CH₃ torsion in 1-bromo-1,1-difluoroethane: the A–E splitting

The CH₃ group of 1-bromo-1,1-difluoroethane (SMILES CC(F)(F)Br) turns about its C–C bond. In cm⁻¹, on 2π-periodic functions,

H = −5.28 d²/dφ² + V, V = 1386(1 − cos 3φ)/2 + 6(1 − cos 6φ)/2.

V was fitted to MP2/def2-TZVP energies along a relaxed scan, and F = 5.28 comes from the reduced moment of inertia; the rounded numbers define H.

H mixes the waves exp(imφ) only within a class of m modulo 3. Let E_A and E_E be the lowest levels for m ≡ 0 and m ≡ 1, and bound δ = E_E − E_A. All claims are about this model, not about experiment.

Bounds, including derived ones, are rounded outwards (lower ones down, upper ones up). Widths, ratios and the difference of two Ritz values come from the printed numbers.

With c = cos 3φ, V = 699 − 693c − 6c² ≥ 0. The positive function exp(bc) has local energy Hψ/ψ = V + 47.52(bc − b²(1 − c²)). At b = 2.6 that is 377.7648 − 569.448c + 315.2352c², least at c = 0.903, so by Barta's inequality both levels are at least 120.59.

In plane waves the diagonal is 5.28m² + 696, and m is coupled to m ± 3 by −346.5 and to m ± 6 by −1.5. For E_E keep the 7 waves m = −8, −5, −2, 1, 4, 7, 10, whose diagonal entries are 1033.92, 828, 717.12, 701.28, 780.48, 954.72, 1224. The lowest eigenvector of this block is about (0.129, 0.336, 0.546, 0.588, 0.424, 0.207, 0.066), and gives E_E ≤ 128.77.

Since V ≥ 0 and E_E ≤ 128.8, on the omitted waves H − E_E is at least the diagonal matrix 5.28m² − 128.8, which is 510.08 at m = −11, 763.52 at m = 13, 906.08 at m = −14 and 1222.88 at m = 16, and larger beyond. Eliminating them (a Schur complement) therefore takes at most Σₘ H_am H_mb/(5.28m² − 128.8) from the block, as a matrix in a and b. The corners lose 346.5²/510.08 + 1.5²/906.08 = 235.38 at m = −8 and 346.5²/763.52 + 1.5²/1222.88 = 157.25 at m = 10; the off-diagonal entries beside them lose 1.02 and 0.681, and the diagonal loses 0.00441 at m = −5 and 0.00295 at m = 7. With 122.17 subtracted from its diagonal, the lowered block has the positive pivots 676.4, 527.3, 366.2, 249.4, 172.9, 129.9, 0.12. So E_E ≥ 122.17.

Keeping more waves of least |m| in each class gives (fewer than 3 do not bound δ, and are left out):

waves | E_A | E_E | δ | width/final δ | time
3 | ≤ 228.5 | ≤ 232.8 | no bound | – | 2 ms
5 | [60, 144] | [−32, 147] | [−176, 87] | 2.4×10⁸ | 20 ms
7 | [123.81, 128.18] | [122.17, 128.77] | [−7, 5] | 1.1×10⁷ | 20 ms
9 | [126.15, 126.36] | [126.09, 126.42] | [−0.27, 0.27] | 500000 | 40 ms
11 | [126.2346, 126.2404] | [126.232, 126.244] | [−0.009, 0.010] | 17000 | 60 ms
13 | [126.23631, 126.23643] | [126.23628, 126.23651] | [−0.00015, 0.00020] | 320 | 80 ms
15 | [126.2363427, 126.2363440] | [126.2363434, 126.2363464] | [−0.6×10⁻⁶, 3.7×10⁻⁶] | 4.0 | 100 ms
17 | [126.2363429385, 126.2363429485] | [126.236344023, 126.236344051] | [1.074×10⁻⁶, 1.113×10⁻⁶] | 0.036 | 200 ms
19 | [126.236342940107, 126.236342940163] | [126.23634402805, 126.23634402823] | [1.08788×10⁻⁶, 1.08813×10⁻⁶] | 0.00023 | 200 ms
21 | [126.236342940114, 126.236342940116] | [126.236344028078, 126.236344028080] | [1.087962×10⁻⁶, 1.087966×10⁻⁶] | 3.7×10⁻⁶ | 200 ms

With 3 waves the omitted floor, 190.08 at |m| = 6, is not above the rounded upper bound 228.5, so E_A has no Schur bound. Barta's bound misses E_A by 5.6, or 5100000 times δ, and the Schur bound overtakes it with 7 waves. The two levels' brackets separate with 17 waves. The difference of two Ritz values is no bound: with 15 waves it is 2.4×10⁻⁶. For 1-bromo-1,1-difluoroethane the splitting is 32.616 to 32.617 kHz, 2.06×10⁻⁷ of the free rotor's value 5.28 cm⁻¹.

Changing one thing at a time:

change | waves | E_A | δ | lower end/1.087962×10⁻⁶
CD₃ (F = 2.68) | 27 | [90.599, 90.600] | [1.483×10⁻¹⁰, 1.484×10⁻¹⁰] | 0.000136
CT₃ (F = 1.82) | 31 | [74.897, 74.898] | [2.052×10⁻¹³, 2.053×10⁻¹³] | 1.89×10⁻⁷
cos 6φ term dropped | 21 | [125.27, 125.28] | [1.13592×10⁻⁶, 1.13593×10⁻⁶] | 1.04
coefficient 1386 lowered to 1200 | 19 | [117.37, 117.38] | [4.361×10⁻⁶, 4.362×10⁻⁶] | 4.01
coefficient 1386 raised to 1600 | 21 | [135.73, 135.74] | [2.439×10⁻⁷, 2.440×10⁻⁷] | 0.224

Without the term in cos 6φ H is Mathieu's operator with q = 1386/47.52 ≈ 29.1667. The deep-well formula 285.12·√(2/π)·q^(3/4)·exp(−4√q) gives 1.185×10⁻⁶, which is 1.04 times the certified 1.13592×10⁻⁶.

Gaps and ratios use the printed bounds unless stated. Intermediate decimals and uncertified values are each rounded from full precision. The final splitting is the row with 21 waves.